Flux 0 or π in the Hubbard model on the ladder with unequal legs

Spin-½ electrons move on an infinite one-dimensional lattice with sites A and B in each cell. Each cell's bonds, with the far end's cell offset in brackets, are of three types:
  α (one leg): A–A(1), with t = 1
  β (the other leg): B–B(1), with t = 0.5
  γ (rungs): A–B, with t = 1
Each site has three bonds.

  H = −Σ_bonds t T_ij + Σ_sites U d_i,

with T_ij = Σ_σ (c†_iσ c_jσ + h.c.), n_i = n_i↑ + n_i↓ and d_i = n_i↑ n_i↓. Here U = 2. In a second model t has the opposite sign on B–B(1), in every cell. Which has the lower ground-state energy per site e, at n = 1/4, 1/2, 3/4, 1 and 5/4 electrons per site?

Bounds are rounded outwards (lower ones down, upper ones up). Gaps come from the printed numbers.

Only the product of signs around a ring matters. The mean diagonal element of the k-th power of the matrix −t_ij sums closed walks of k steps. For k = 2 to 6 it is 2.25, 0, 11.1875, 0 and 63.28125 in the first model, and 2.25, 0, 7.1875, 0 and 28.78125 in the second, so rings of four sites tell them apart.

Lower bounds come from Anderson's argument. In a symmetry-averaged state equivalent terms have equal means, so one cell of H − μ Σ n_i has the same mean as any cluster operator h with the same total coefficient for each type of term. That mean is at least the lowest level of h over all particle numbers. In the second model the symmetries may change signs of c, so within a type a hopping on a reversed bond counts with a minus sign. The coefficients are optimized on the sites A0 B0 A1 B1, and then on A0 B0 A1 B1 A2 B2 A3 B3, there with T_ij and S_i·S_j allowed on further pairs (S_i the spin at i), in 8 s a point. Sites are named by position, so B1 is site B of cell 1. Upper bounds are from matrix-product states of bond dimension up to 56. The gap between the two is given relative to the energy that the upper bound gains over uncorrelated sites, filled at random so as to minimize just the on-site terms.

For the first model at n = 3/4, with sites numbered from 1 as listed, the coefficients on four sites, at μ = 0.01, round to
  h = −T_13 − 0.5 T_24 − (T_12 + T_34)/2 + 2(d_1 + d_3)/2 + 2(d_2 + d_4)/2 − 0.01(n_1 + n_3)/2 − 0.01(n_2 + n_4)/2.
With 0, 1, 2, … electrons the lowest levels are about 0.00, −1.31, −2.391, −2.393, −2.24, −1.40, −0.41, 1.66, 3.96. The proved minimum gives e ≥ [−2.3927 + 0.01 × 1.5]/2 ≥ −1.189.

For the second, the coefficients on four sites, at μ = −0.4, round to
  h = −T_13 + 0.5 T_24 − (T_12 + T_34)/2 + 2(d_1 + d_3)/2 + 2(d_2 + d_4)/2 + 0.4(n_1 + n_3)/2 + 0.4(n_2 + n_4)/2.
The levels are about 0.00, −0.95, −1.55, −1.924, −1.923, −0.52, 1.25, 3.25, 5.60. The proved minimum gives e ≥ [−1.9236 − 0.4 × 1.5]/2 ≥ −1.262.

The table's other lower bounds, including all those on 8 sites, come from separate certificates that are not shown. Unless stated otherwise, what follows uses the better lower bound in each row.
n | model | lower bound, 4 sites | lower bound, 8 sites | upper bound | uncorrelated sites | gap
1/4 | first | −0.655 | −0.627 | −0.585 | 0 | 7.2%
1/4 | second | −0.576 | −0.537 | −0.496 | 0 | 8.3%
1/2 | first | −1.191 | −0.954 | −0.902 | 0 | 5.8%
1/2 | second | −0.975 | −0.830 | −0.787 | 0 | 5.5%
3/4 | first | −1.189 | −0.959 | −0.912 | 0 | 5.2%
3/4 | second | −1.262 | −0.998 | −0.953 | 0 | 4.7%
1 | first | −1.111 | −0.833 | −0.778 | 0 | 7.1%
1 | second | −1.362 | −1.020 | −0.993 | 0 | 2.7%
5/4 | first | −0.689 | −0.459 | −0.412 | 0.500 | 5.2%
5/4 | second | −0.762 | −0.498 | −0.453 | 0.500 | 4.7%

The second energy minus the first lies, at
  n = 1/4: between −0.537 + 0.585 = 0.048 and −0.496 + 0.627 = 0.131, so the first model is lower.
  n = 1/2: between −0.830 + 0.902 = 0.072 and −0.787 + 0.954 = 0.167, so the first model is lower.
  n = 3/4: between −0.998 + 0.912 = −0.086 and −0.953 + 0.959 = 0.006, so these bounds do not decide. The trial energies differ by −0.041.
  n = 1: between −1.020 + 0.778 = −0.242 and −0.993 + 0.833 = −0.16, so the second model is lower.
  n = 5/4: between −0.498 + 0.412 = −0.086 and −0.453 + 0.459 = 0.006, so these bounds do not decide. The trial energies differ by −0.041.
The 4-site bounds already decide n = 1/4. By continuity the two energies cross between n = 1/2 and 1.